An electron in a layer with image forces, a magnetic field and a Neumann wall: Temple and Lehmann bounds

In effective atomic units, H = −½ d²/dz² − 0.25/z + 0.00125z² acts in the 1D continuum region 0 < z < 10, with ψ = 0 at z = 0 and ∂ψ/∂z = 0 at z = 10. The 1/z term is the attraction to an image charge. A magnetic field B = 0.05 lies in the plane of the walls, and the momentum along them centres its parabola at z = 0. Enclose E, the lowest level.

Bounds, including intermediate ones, are rounded outwards (lower ones down, upper ones up). Gaps and percentages come from the printed numbers.

If E < ρ ≤ E₂, the second level, then (H − E)(H − ρ) ≥ 0. That gives Temple's E ≥ ⟨H⟩ − variance/(ρ − ⟨H⟩) whenever ⟨H⟩ < ρ. A polynomial with one node whose local energy Hψ/ψ is proved to exceed 0.099 shows that E₂ does too. Rounding down, take ρ = 0.09.

Put z = 10x and write ψ = f(x). On 0 < x < 1,
  Hf = [−x f″ − (5 − 25x³)f]/(200x).
The measure is dx, and f needs f(0) = 0 and f′(1) = 0. The first three basis functions are
  f₁ = 2x − x²,  Hf₁ = −1/25 + (1/40)x + (1/4)x³ − (1/8)x⁴
  f₂ = 3x² − 2x³,  Hf₂ = −3/100 − (3/200)x + (1/20)x² + (3/8)x⁴ − (1/4)x⁵
  f₃ = 4x³ − 3x⁴,  Hf₃ = −(3/25)x + (2/25)x² + (3/40)x³ + ½x⁵ − (3/8)x⁶
i, j | ⟨fᵢ, fⱼ⟩ | ⟨fᵢ, Hfⱼ⟩ | ⟨Hfᵢ, Hfⱼ⟩
1, 1 | 8/15 | 307/16800 | 10679/5040000
1, 2 | 13/30 | 1/50 | 4639/2016000
2, 2 | 13/35 | 5507/252000 | 7809/3080000
1, 3 | 38/105 | 1661/84000 | 51413/22176000
2, 3 | 9/28 | 1373/63000 | 19489/7392000
3, 3 | 2/7 | 123491/5544000 | 1757933/600600000

Alone, f₁ has ⟨H⟩ = 307/8960 ≈ 0.0343 and variance 0.002799. Subtracting 0.002799/0.0557 ≈ 0.0503 gives E ≥ −0.0160.
The 2×2 secular equation ε² − 0.107498ε − 6.38965e-5 ≈ 0 has roots −0.00059114 and 0.10809 (rounded up), so E ≤ −0.00059114. Lehmann's vector, which maximizes the Temple bound, is near
  f = 4f₁ − 3f₂ = 8x − 13x² + 6x³,
  Hf = −7/100 + (29/200)x − (3/20)x² + x³ − (13/8)x⁴ + (3/4)x⁵,
with ⟨H⟩ = 761/124000 ≈ 0.0061 and variance 9.743e-4. Subtracting 9.743e-4/0.0839 ≈ 0.0116 gives E ≥ −0.0055.
The 3×3 secular equation ε³ − 0.379458ε² + 0.0272541ε + 7.02034e-5 ≈ 0 has roots −0.0024890, 0.10006 and 0.28190 (rounded up), so E ≤ −0.0024890. Lehmann's vector is near
  f = 25f₁ − 33f₂ + 10f₃ = 50x − 124x² + 106x³ − 30x⁴,
  Hf = −1/100 − (2/25)x − (17/20)x² + 7x³ − (31/2)x⁴ + (53/4)x⁵ − (15/4)x⁶,
with ⟨H⟩ ≈ −0.002485 and variance 1.016e-5. Subtracting 1.016e-5/0.09249 ≈ 0.000110 gives E ≥ −0.002595.

More polynomials close the gap, which is given relative to Δ = E₂ − E ≈ 0.102:
functions | Ritz upper | Temple with Ritz's vector | Lehmann lower | gap/Δ | seconds
1 | 0.035 | −0.016 | −0.016 | 0.50 | 0.002
2 | −0.0005 | −0.0073 | −0.0054 | 0.048 | 0.003
3 | −0.002489 | −0.002595 | −0.002587 | 9.6e-4 | 0.003
4 | −0.002496 | −0.002567 | −0.002541 | 4.4e-4 | 0.005
6 | −0.00250104 | −0.00250207 | −0.00250156 | 5.1e-6 | 0.008
8 | −0.00250106317 | −0.00250106490 | −0.00250106396 | 7.7e-9 | 0.01

At ρ = 0.09, raising the lower bound from −0.002587 to −0.00250106396 closes 88% of the 3-function gap.

The lowest level of H + gz is concave in g, with slope ⟨z⟩. Local-energy bounds put it above −0.00209977 at g = 0.0001, above −0.00290311 at g = −0.0001 and below −0.00250106 at g = 0. The two chords give 4.0129 ≤ ⟨z⟩ ≤ 4.0205.